13 + 7 unequal charges on the sphere S² with the logarithmic repulsion −ln r

20 classical particles lie on the unit sphere in ℝ³: 13 of kind A with charge q = 1 and 7 of kind B with charge q = 3. A pair at chord distance r has the energy qq′ times −ln r. Enclose the lowest total energy E₀.

Bounds are rounded outwards (lower ones down, upper ones up). Unless stated otherwise, gaps come from the printed bounds, and shares of the gap are rounded so that they add up.

With t = x·y = 1 − r²/2, two unit charges have f(t) = −½ ln(2 − 2t). The zonal polynomials of S² are P₁ = t, P₂ = (3t² − 1)/2, P₃ = (5t³ − 3t)/2, P₄ = (35t⁴ − 30t² + 3)/8, … By the addition theorem, Σ_ij z_i z_j P_k(t_ij) ≥ 0 for any weights z.

First take z = q. Then any h = Σ c_k P_k ≤ f with c₁, c₂, … ≥ 0 gives E₀ ≥ [1156c₀ − 76h(1)]/2, as Σq = 34 and Σq² = 76. That is the Delsarte–Yudin problem for M = 289/19 ≈ 15.211 equal particles. If their low multipoles vanished, a particle's partners would have Σ t^j = M⟨t^j⟩ − 1, with the uniform average ⟨t^j⟩, that is −1, 4.0702, −1, 2.0421, −1, 1.1729, … The best h of degree m touches f at the nodes t of their Gauss or Radau rule, with weights w, and proves 38 Σ w f. The table uses the unrounded t and w.
m | t (w) | f(t) | lower bound
1 | −0.070 (14.21) | −0.3806 | −205.6
2 | −1 (3.49), 0.232 (10.72) | −0.6931, −0.2143 | −179.3
3 | −0.620 (6.85), 0.442 (7.36) | −0.5878, −0.05517 | −168.51
4 | −1 (1.46), −0.383 (6.86), 0.522 (5.9) | −0.6931, −0.5087, 0.02284 | −165.75
5 | −0.832 (3.19), −0.208 (5.86), 0.557 (5.16) | −0.6494, −0.4411, 0.06106 | −165.00

A single h touches f at the same t for all pairs, whatever their charges. Instead give pairs of the kinds a and b their own h_ab = c_ab + Σ G_k[a, b] P_k ≤ f. If the matrices G_k are positive semidefinite, each multipole term T_k = ½ Σ_ij q_i q_j G_k[a_i, a_j] P_k(t_ij) is nonnegative, and E is a constant plus Σ_pairs qq′(f − h_ab) + Σ T_k. A certificate of degree 4, checked in interval arithmetic, is
h_AA = −0.23005 + 0.6692 P₁ + 0.2921 P₂ + 0.1444 P₃ + 0.0584 P₄
h_AB = −0.2345 + 0.6406 P₁ + 0.2554 P₂ + 0.1039 P₃ + 0.0304 P₄
h_BB = −0.24345 + 0.6133 P₁ + 0.2234 P₂ + 0.0757 P₃ + 0.0159 P₄
The G_k pass an exact positivity test, with determinants 5.2×10⁻⁵, 2.6×10⁻⁵, 0.00014, 4.4×10⁻⁶. The constant is qq′c_ab for each pair, less ½q² Σ_k G_k[a, a] for each particle:
E₀ ≥ 78 × (−0.23005) + 273 × (−0.2345) + 189 × (−0.24345) − 6.5 × 1.1641 − 31.5 × 0.9283 = −164.78255.

Semidefinite programs give the best certificates. The middle columns are the dual optimum's nearest shell with at least 0.05 partners, as t (partners), and are uncertified.
degree | A around A | A around B | B around B | lower bound | seconds
1 | 0.008 (12) | −0.056 (13) | −0.124 (6) | −205.3 | 0.08
2 | 0.343 (9.82) | 0.252 (9.25) | 0.151 (4.78) | −178.9 | 0.1
4 | 0.686 (5.84) | 0.539 (4.46) | 0.379 (3.29) | −164.75 | 0.2
5 | 0.758 (4.21) | 0.573 (4.2) | 0.383 (3.09) | −163.575 | 0.2
7 | 0.791 (2.8) | 0.604 (4.54) | 0.375 (2.64) | −163.119 | 0.3
12 | 0.795 (2.43) | 0.62 (4.4) | 0.406 (2.13) | −162.9473 | 0.7
20 | 0.796 (2.36) | 0.62 (4.48) | 0.405 (2.08) | −162.9461 | 1.0

The best of 800 numerical descents (point group Cs) has its nearest pairs in these ranges (up to four in a row).
pairs | t (partners) | energy of all such pairs
A around A | 0.83 to 0.74 (3.23), 0.49 to 0.33 (2.62), 0.27 to 0.24 (0.62), 0.08 (0.31) | −10.3798
A around B | 0.68 to 0.52 (3.29), 0.17 to 0.004 (2.86), −0.12 (0.14), −0.23 to −0.27 (0.71) | −92.2713
B around B | 0.43 to 0.39 (2.86), −0.11 (0.29), −0.27 (0.57), −0.47 to −0.53 (1.43) | −60.2261
So −162.9461 ≤ E₀ ≤ −162.8772. Relative to the correlation energy (the 58.58 saved over random positions), the gap is 3.6% with a single h of degree 5, and with matrices 72% at degree 1, 27% at 2, 3.2% at 4, 1.2% at 5, 0.41% at 7, 0.12% at 12 and 0.12% at 20.

From unrounded values, the last gap comes from f − h on AB pairs (24%), T₅ (13%), f − h on AA pairs (13%), T₇ (10%) and other terms, each no larger (40% in all). In the degree-20 certificate, the top eigenvectors of G₁, G₂, …, times the charges, weight a B 2.82, 2.47, 1.97, 1.34, 0.63, −0.12, −0.88 times as much as an A, against the charge ratio 3.